Thermal correlation of the spin-½ XY model on the chain with second neighbours at T = 5

The infinite chain with second neighbours has a site at each integer. Sites that differ by 1 share a bond of type 1, and those that differ by 2 share a bond of type 2. Each site has Pauli matrices X, Y, Z, and H is the sum of XᵢXⱼ + YᵢYⱼ over bonds of type 1 and −(1/2) XᵢXⱼ − (1/2) YᵢYⱼ over bonds of type 2. Bound ⟨X₁X₂⟩, where spin 1 is on the site at 0 and spin 2 is on the site at 1, in any equilibrium state at temperature T = 5 that has all of H's symmetries.

Bounds are rounded outwards (lower ones down, upper ones up), unless marked "about". Gaps come from the printed numbers.

In equilibrium no local operator a can lower the free energy, which gives the energy–entropy balance ⟨a†[H,a]⟩/T ≥ ⟨a†a⟩ ln(⟨a†a⟩/⟨aa†⟩). The right side is convex, and so at least its tangent (1 + t)⟨a†a⟩ − c⟨aa†⟩ whenever c ≥ eᵗ.

Let spins 3, 4, 5 and 6 be those at positions −1, 2, −2 and 3. Then [H, X₁] = −2iZ₁Y₂ − 2iZ₁Y₃ + iZ₁Y₄ + iZ₁Y₅ and [H, Z₁] = −2iY₁X₂ − 2iY₁X₃ + 2iX₁Y₂ + 2iX₁Y₃ + iY₁X₄ + iY₁X₅ − iX₁Y₄ − iX₁Y₅, and so on. Symmetry, with complex conjugation, reduces the averages needed below to m₁ = ⟨X₁X₂⟩, m₂ = ⟨Z₁Z₂⟩, m₃ = ⟨X₂X₅⟩, m₄ = ⟨X₂X₃⟩ and m₅ = ⟨Z₂Z₃⟩. Each inequality is scaled to whole numbers.

For a lower bound:
a = X₂ + X₁ + iY₁Z₂ + iZ₁Y₂ has ⟨a†a⟩ = 4 + 8m₁ − 4m₂, ⟨aa†⟩ = 4 + 4m₂ and ⟨a†[H,a]⟩ = −8 − 24m₁ + 8m₂ + 8m₃, and with t = −1/4, c = 11/14 gives −51 − 378m₁ + 271m₂ + 56m₃ ≥ 0.
a = Z₂ − iX₁Y₂ + iY₁X₂ − Z₁ has ⟨a†a⟩ = 4 − 8m₁ − 4m₂, ⟨aa†⟩ = 4 + 8m₁ − 4m₂ and ⟨a†[H,a]⟩ = 16 − 56m₁ − 16m₂ − 8m₃ + 32m₄, and with t = 3/2, c = 9/2 gives 7 + 28m₁ − 7m₂ − m₃ + 4m₄ ≥ 0.
The positive operator (1 − X₂X₃)(1 − Y₂Y₃) gives 1 − 2m₄ − m₅ ≥ 0.
The positive operator (1 + Z₂Z₃)(1 + Z₁Z₃) gives 1 + 2m₂ + m₅ ≥ 0.
Added with weights 1, 84, 167, 167, these make 871 + 1974m₁ + 17m₂ − 28m₃ + 2m₄ ≥ 0. As no m exceeds 1 in size, m₁ ≥ −153/329, about −0.465.

For an upper bound:
a = X₂ − X₁ + iY₁Z₂ − iZ₁Y₂ has ⟨a†a⟩ = 4 + 4m₂, ⟨aa†⟩ = 4 − 8m₁ − 4m₂ and ⟨a†[H,a]⟩ = −8 − 16m₁ − 8m₂ + 16m₄, and with t = −1/8, c = 23/26 gives −203 − 1336m₁ − 1123m₂ + 416m₄ ≥ 0.
a = Z₂ + iX₁Y₂ − iY₁X₂ − Z₁ has ⟨a†a⟩ = 4 + 8m₁ − 4m₂, ⟨aa†⟩ = 4 − 8m₁ − 4m₂ and ⟨a†[H,a]⟩ = −16 − 40m₁ + 16m₂ + 8m₃, and with t = −1/4, c = 11/14 gives −107 − 710m₁ + 107m₂ + 56m₃ ≥ 0.
The positive operator (1 − X₂X₅)(1 − X₁X₅) gives 1 + m₁ − m₃ − m₄ ≥ 0.
Added with weights 1, 10, 377, these make −896 − 8059m₁ − 53m₂ + 183m₃ + 39m₄ ≥ 0. As no m exceeds 1 in size, m₁ ≤ −621/8059, about −0.077.

Imposing this for every a on k connected sites, at 12 equally spaced t up to ±1.1, with stationarity and positive density matrices on k + 1 sites, is a semidefinite program. Gaps are relative to the size of a 14-site cluster's uncertified −0.23.
k | shapes of k sites | unknown averages | m₁ ≥ | m₁ ≤ | gap | time
1 | 1 | 4 | −1.000 | 0.504 | 654% | 0.1 s
2 | 2 | 8 | −0.372 | −0.099 | 119% | 0.2 s
3 | 3 | 70 | −0.312 | −0.162 | 65% | 2 s

At k = 3, the range is [−0.662, 0.634] without the balance inequalities, [−0.662, −0.162] with only the negative t, [−0.313, −0.125] with only the positive t, and [−0.336, −0.161] with four t up to ±0.9. Leaving out stationarity gives [−0.313, −0.161]. At other temperatures, with the t spaced to suit, it is [−0.057, −0.048] at T = 20, [−0.128, −0.092] at T = 10, [−0.628, −0.245] at T = 5/2 and [−0.662, −0.312] at T = 5/4.